Cutting a C₂₃H₁₅ radical with five hexagons into fragments: lower bounds in the extended Hubbard model

The molecule is C₂₃H₁₅, with the SMILES [CH2]c1cc2c(-c3ccccc3)ccc3ccc4cccc1c4c32. Its 23 carbons, numbered in that order, have one π orbital each, and the 27 bonds are 1–2–…–11, 12–13–…–23, 2–21, 4–23, 5–12, 6–11, 14–23 and 17–22. The Hamiltonian is H = −t Σ hᵢⱼ + U Σ nᵢ↑nᵢ↓ + V Σ (nᵢ − 1)(nⱼ − 1), where hᵢⱼ = Σσ (c†ᵢσ cⱼσ + h.c.) hops along a bond. Here t = 1, U = 6 and V = 1.5 on the bonds, so energies are in units of t.

We bound E₀, the lowest energy of this finite lattice model with 23 π electrons, using interacting pieces of at most six atoms.

Bounds are rounded outwards (lower ones down, upper ones up). Gaps and percentages come from the printed numbers.

From above, the best determinant found gives −11.034 and a matrix-product state of bond dimension 300 gives E₀ ≤ −13.424, with a hopping energy of −23.5. For a lower bound, put xᵢ = nᵢ − 1 and qᵢ = xᵢ²/2. Since Σxᵢ = 0, the on-site terms equal 6Σqᵢ. If H is cut into pieces, E₀ is at least the sum of their lowest eigenvalues, each taken over all electron numbers N and spins S (Anderson's bound).

Start with the bonds. Each term is shared equally among those of the 27 pieces that contain it. Like pieces share a row.

piece | how many | N, S | energy ≥
−h₁₂ + 6q₁ + 2q₂ + (3/2)x₁x₂ | 1 | 2, 0 | −1.1085
−h₂₃ + 2q₂ + 3q₃ + (3/2)x₂x₃ | 10 | 2, 0 | −1.5616
−h₂,₂₁ + 2(q₂ + q₂₁) + (3/2)x₂x₂₁ | 8 | 2, 0 | −1.7656
−h₇₈ + 3(q₇ + q₈) + (3/2)x₇x₈ | 8 | 2, 0 | −1.3861

So E₀ ≥ −1.1085 − 10×1.5616 − 8×1.7656 − 8×1.3861 = −41.9381. The pieces' ground states disagree: ⟨q₂⟩ is 0.117 in {1, 2} but 0.219 in {2, 21} (the symmetry-averaged trial state has 0.106). Moving a little of a term to the piece where it contributes the higher energy raises the sum.

The next table tunes the shares, then adds a free-electron piece that spans the whole graph (its minimum is −Σ|one-electron levels|), and then lets overlapping pieces trade terms Sᵢ·Sⱼ, xᵢxⱼ and longer hops that cancel in the sum. A piece that lies inside a larger one is dropped. A linking piece is a bond that those rings miss, with its neighbours if that makes at most six.

pieces | how many | atoms in each | equal | tuned | free piece | trades | gap/hopping energy | seconds
bonds | 27 | 2 | −41.94 | −41.60 | −28.30 | −28.30 | 63% | 7.2
stars (an atom and its neighbours) | 22 | 3–4 | −21.77 | −17.11 | −17.11 | −16.99 | 15% | 10
connected triples | 40 | 3 | −24.97 | −21.01 | −20.39 | −20.34 | 29% | 23
hexagons with linking pieces | 7 | 4–6 | −18.67 | −17.15 | −17.10 | −16.94 | 15% | 26
connected sets of four | 69 | 4 | −24.43 | −16.62 | −16.62 | −16.15 | 12% | 200
bonds with all their neighbours | 26 | 4–6 | −20.97 | −16.02 | −16.02 | −15.50 | 8.8% | 130

For the bonds with all their neighbours, the three steps remove 66%, 0% and 7% of the equal shares' gap. The connected sets of four end above the hexagons with linking pieces, although the latter have up to six atoms.

Here is a whole certificate on the hexagons with linking pieces, with the shares from the column “tuned” rounded. A piece's slack is its mean in the trial state less its bound.

piece | copies | N, S | energy ≥ | slack
−h₁₂ − 0.6h₂₃ − 0.7h₂,₂₁ + 6q₁ + 5.9q₂ + 0.2(q₃ + q₂₁) + 1.5x₁x₂ + 0.8x₂x₃ + 1.1x₂x₂₁ | 1 | 4, 1 | −1.387 | 0.201
−0.4h₂₃ − 0.3h₂,₂₁ − h₃₄ − 0.9h₄,₂₃ − 0.5h₂₁,₂₂ − 0.7h₂₂,₂₃ + 0.1q₂ + 5.8q₃ + 3.7q₄ + 2.4q₂₁ + 3q₂₂ + 3.3q₂₃ + 0.7x₂x₃ + 0.4x₂x₂₁ + 1.5x₃x₄ + 0.9(x₄x₂₃ + x₂₂x₂₃) + x₂₁x₂₂ | 1 | 6, 0 | −2.623 | 1.104
−0.8h₄₅ − h₅₆ − 0.6h₅,₁₂ − 0.4(h₆₇ + h₆,₁₁) + 1.1q₄ + 6q₅ + 6.3q₆ + 0.4(q₇ + q₁₁) + 0.3q₁₂ + 1.5(x₄x₅ + x₅x₆) + 0.9x₅x₁₂ + 1.2(x₆x₇ + x₆x₁₁) | 1 | 6, 0 | −1.929 | 0.503
−0.2h₄₅ − 0.1h₄,₂₃ − 0.4(h₅,₁₂ + h₁₄,₂₃) − (h₁₂,₁₃ + h₁₃,₁₄) + 1.2q₄ + 5.7q₁₂ + 6q₁₃ + 2.8q₁₄ + 0.9q₂₃ + 0.6(x₄x₂₃ + x₅x₁₂) + 1.5(x₁₂x₁₃ + x₁₃x₁₄) + 0.7x₁₄x₂₃ | 1 | 6, 0 | −2.011 | 0.431
−0.6(h₆₇ + h₆,₁₁) − (h₇₈ + h₈₉ + h₉,₁₀ + h₁₀,₁₁) − 0.3q₆ + 5.6(q₇ + q₁₁) + 6(q₈ + q₉ + q₁₀) + 0.3(x₆x₇ + x₆x₁₁) + 1.5(x₇x₈ + x₈x₉ + x₉x₁₀ + x₁₀x₁₁) | 1 | 6, 0 | −3.004 | 0.094
−(h₁₄,₁₅ + h₁₅,₁₆ + h₁₆,₁₇) − 0.6(h₁₄,₂₃ + h₁₇,₂₂) − 0.3h₂₂,₂₃ + 3.2q₁₄ + 6(q₁₅ + q₁₆) + 3.1q₁₇ + 1.8(q₂₂ + q₂₃) + 1.5(x₁₄x₁₅ + x₁₅x₁₆ + x₁₆x₁₇) + 0.8(x₁₄x₂₃ + x₁₇x₂₂) + 0.6x₂₂x₂₃ | 1 | 6, 0 | −3.067 | 0.889
−(h₁₇,₁₈ + h₁₈,₁₉ + h₁₉,₂₀ + h₂₀,₂₁) − 0.4h₁₇,₂₂ − 0.5h₂₁,₂₂ + 2.9q₁₇ + 6(q₁₈ + q₁₉ + q₂₀) + 3.4q₂₁ + 1.2q₂₂ + 1.5(x₁₇x₁₈ + x₁₈x₁₉ + x₁₉x₂₀ + x₂₀x₂₁) + 0.7x₁₇x₂₂ + 0.5x₂₁x₂₂ | 1 | 6, 0 | −3.147 | 0.521

So E₀ ≥ −1.387 − 2.623 − 1.929 − 2.011 − 3.004 − 3.067 − 3.147 = −17.168. The slacks add up to 3.743, which is this certificate's gap up to rounding, and 29% of that lies in the piece on {2, 3, 4, 21, 22, 23}. The best entry in the table of all the cuts gives −15.50 ≤ E₀ ≤ −13.424.